Ground-state bootstrap of a ring of double wells with one diagonal

On the whole of ℝ⁴, with ħ = 1, H = ½(p_x² + p_y² + p_z² + p_w²) + V and
  V = −0.5(x² + y² + z² + w²) + (x⁴ + y⁴ + z⁴ + w⁴) + 0.25[(x − w)² + (x − z)² + (z − w)²] + 2[(x − y)² + (y − z)²].
Bound the ground energy E₀ on both sides.

Bounds, including derived ones, are rounded outwards (lower ones down, upper ones up). Widths, growth factors and percentages come from the printed numbers, and keep two significant digits.

Expanded, V = x⁴ + y⁴ + z⁴ + w⁴ + 2x² − 4xy − 0.5xz − 0.5xw + 3.5y² − 4yz + 2z² − 0.5zw. The ground state is invariant under (x, y, z, w) → (−x, −y, −z, −w) and (x, z) → (z, x). The partial derivatives of V are
  V_x = 4x³ + 4x − 4y − 0.5z − 0.5w
  V_y = 4y³ − 4x + 7y − 4z
  V_z = 4z³ − 0.5x − 4y + 4z − 0.5w
  V_w = 4w³ − 0.5x − 0.5z
Stationarity, ⟨[H, O]⟩ = 0, gives
  O = xp_x: ⟨p_x²⟩ = 4⟨x⁴⟩ + 4⟨x²⟩ − 4⟨xy⟩ − 0.5⟨xz⟩ − 0.5⟨xw⟩
  O = yp_y: ⟨p_y²⟩ = 4⟨y⁴⟩ − 4⟨xy⟩ + 7⟨y²⟩ − 4⟨yz⟩
  O = wp_w: ⟨p_w²⟩ = 4⟨w⁴⟩ − 0.5⟨xw⟩ − 0.5⟨zw⟩
  O = xp_y − yp_x: −4⟨x³y⟩ + 4⟨xy³⟩ − 4⟨x²⟩ + 3⟨xy⟩ − 4⟨xz⟩ + 4⟨y²⟩ + 0.5⟨yz⟩ + 0.5⟨yw⟩ = 0
  O = xp_w − wp_x: −4⟨x³w⟩ + 4⟨xw³⟩ − 0.5⟨x²⟩ − 0.5⟨xz⟩ − 4⟨xw⟩ + 4⟨yw⟩ + 0.5⟨zw⟩ + 0.5⟨w²⟩ = 0
  O = yp_z − zp_y: −4⟨y³z⟩ + 4⟨yz³⟩ − 0.5⟨xy⟩ + 4⟨xz⟩ − 4⟨y²⟩ − 3⟨yz⟩ − 0.5⟨yw⟩ + 4⟨z²⟩ = 0
So E₀ = ⟨ε⟩, with ε = 3x⁴ + 3y⁴ + 3z⁴ + 3w⁴ + 4x² − 8xy − xz − xw + 7y² − 8yz + 4z² − zw.

Every state has ⟨O†O⟩ ≥ 0, and the ground state also has ⟨O†[H, O]⟩ ≥ 0, as O cannot lower its energy. For O = ∂_x + W, with a polynomial W, these are ⟨P⟩ ≥ 0 and ⟨N⟩ ≥ 0, where
  P = xV_x + W² − W_x, N = ½V_xx − 2WV_x + 0.5|∇W|², and likewise in the other variables.

From below:
  O = ∂_x + 2.1x − 0.9y − 0.3z − 0.2w: P₁ = 4x⁴ + 8.41x² − 7.78xy − 1.76xz − 1.34xw + 0.81y² + 0.54yz + 0.36yw + 0.09z² + 0.12zw + 0.04w² − 2.1
  O = ∂_y − 0.9x + 2.6y − 0.9z − 0.1w: P₂ = 4y⁴ + 0.81x² − 8.68xy + 1.62xz + 0.18xw + 13.76y² − 8.68yz − 0.52yw + 0.81z² + 0.18zw + 0.01w² − 2.6
  O = ∂_z − 0.3x − 0.9y + 2.1z − 0.2w: P₃ = 4z⁴ + 0.09x² + 0.54xy − 1.76xz + 0.12xw + 0.81y² − 7.78yz + 0.36yw + 8.41z² − 1.34zw + 0.04w² − 2.1
  O = ∂_w − 0.2x − 0.1y − 0.2z + 1.3w: P₄ = 4w⁴ + 0.04x² + 0.04xy + 0.08xz − 1.02xw + 0.01y² + 0.04yz − 0.26yw + 0.04z² − 1.02zw + 1.69w² − 1.3
  ε − 0.5P₁ − 0.5P₂ − 0.5P₃ − 0.5P₄ = x⁴ + y⁴ + z⁴ + w⁴ − 0.675x² − 0.06xy − 0.09xz + 0.03xw − 0.695y² − 0.06yz + 0.03yw − 0.675z² + 0.03zw − 0.89w² + 4.05
This is 3.37 plus a sum of squares, whose exact Gram matrix has size 11.
Hence E₀ ≥ 3.37.

From above:
  O = ∂_x + 3.2x − 0.1y: N₅ = −25.6x⁴ + 0.8x³y − 19.6x² + 26.4xy + 3.2xz + 3.2xw − 0.8y² − 0.1yz − 0.1yw + 7.125
  O = ∂_y − 0.1x + 3.6y − 0.1z: N₆ = 0.8xy³ − 28.8y⁴ + 0.8y³z − 0.8x² + 30.2xy − 1.6xz − 44.4y² + 30.2yz − 0.8z² + 9.99
  O = ∂_z − 0.1y + 3.2z: N₇ = 0.8yz³ − 25.6z⁴ − 0.1xy + 3.2xz − 0.8y² + 26.4yz − 0.1yw − 19.6z² + 3.2zw + 7.125
  O = ∂_w + 2.7w: N₈ = −21.6w⁴ + 2.7xw + 2.7zw + 6w² + 3.645
  −ε − 0.15N₅ − 0.14N₆ − 0.15N₇ − 0.19N₈ = 0.84x⁴ − 0.12x³y − 0.112xy³ + 1.032y⁴ − 0.112y³z − 0.12yz³ + 0.84z⁴ + 1.104w⁴ − 0.948x² − 0.173xy + 0.264xz + 0.007xw − 0.544y² − 0.173yz + 0.03yw − 0.948z² + 0.007zw − 1.14w² − 4.22865
This is −5.35 plus a sum of squares, whose exact Gram matrix has size 11.
Hence E₀ ≤ 5.35.

Give weight 1 to x, y, z and w and weight 2 to each momentum. Both conditions, for all O up to a total weight, and stationarity, for products of two such O, form a semidefinite program in the moments. Its least and greatest ⟨H⟩ bound E₀, and its duals are checked exactly. The width between the bounds is relative to the zero-point energy, E₀ − min V ≈ 4.35.

constraints | free moments | lower | upper | width | seconds
⟨V⟩ with position moments only | 29 | −0.2501 | none | — | 0.03
weight 2, without ⟨O†[H, O]⟩ ≥ 0 | 26 | 3.47 | none | — | 0.04
weight 2 (19 operators) | 26 | 3.47 | 5.08 | 0.37 | 0.07
weight 3 (55 operators) | 88 | 4.0946 | 4.155 | 0.014 | 0.8
weight 4 (140 operators) | 228 | 4.099066 | 4.09974 | 1.5×10⁻⁴ | 19

Trial states give E₀ ≤ 4.37 (Hartree product) and E₀ ≤ 4.099091 (15 oscillator states a variable). The bootstrap's upper bound passes the first at weight 3.

With constraints left out at weight 3, each bound's distance from the opposite end of the best interval, [4.099066, 4.099091], grows by the factor in brackets:

restriction | lower | upper
momenta appear in no product | 4.087 (×2.7) | 4.74 (×11)
no O above weight 2 mixes three variables | 4.0945 (×1.0) | 4.155 (×1.0)
⟨O†O⟩ only to weight 2 | 3.47 (×140) | 5.08 (×18)
no O of weight 3 acts on y | 3.99 (×24) | 4.31 (×3.8)
no O of weight 3 acts on w | 3.89 (×47) | 4.45 (×6.3)

The same constraints bound other means. The further columns are uncertified.

mean of | certified at weight 3 | a loose optimum at weight 2, without ⟨O†[H, O]⟩ ≥ 0 | Hartree product state
x² | [0.231, 0.243] | 0.35 | 0.20
y² | [0.214, 0.225] | 0.33 | 0.17
w² | [0.278, 0.299] | 0.43 | 0.29
xy | [0.075, 0.086] | 0.18 | 0 within 10⁻⁴
zw | [0.017, 0.033] | 0.089 | 0 within 10⁻⁴
yw | [0.011, 0.027] | 0.080 | 0 within 10⁻⁴
x⁴ | [0.1559, 0.1657] | 0.12 | 0.11
p_x² | [1.224, 1.244] | 1.05 | 1.26

O = 0.99x + y + 0.99z + 0.65w − 0.07x³ − 0.12x²y − 0.12yz² − 0.07z³ has zero mean, ⟨O[H, O]⟩ ≤ 1.5228 and ⟨O²⟩ ≥ 1.1146, so E₁ − E₀ ≤ 1.367 (diagonalization gives 1.268). A Gaussian with variances 0.2, 0.17, 0.2 and 0.28 gives E₀ ≤ 4.389, above the best upper bound by 6.7% of the zero-point energy. The harmonic approximation min V + ½Σω, with min V ≈ −0.25 and ω ≈ 1.41, 1.82, 2.74, 3.77, gives 4.62, which is provably too high.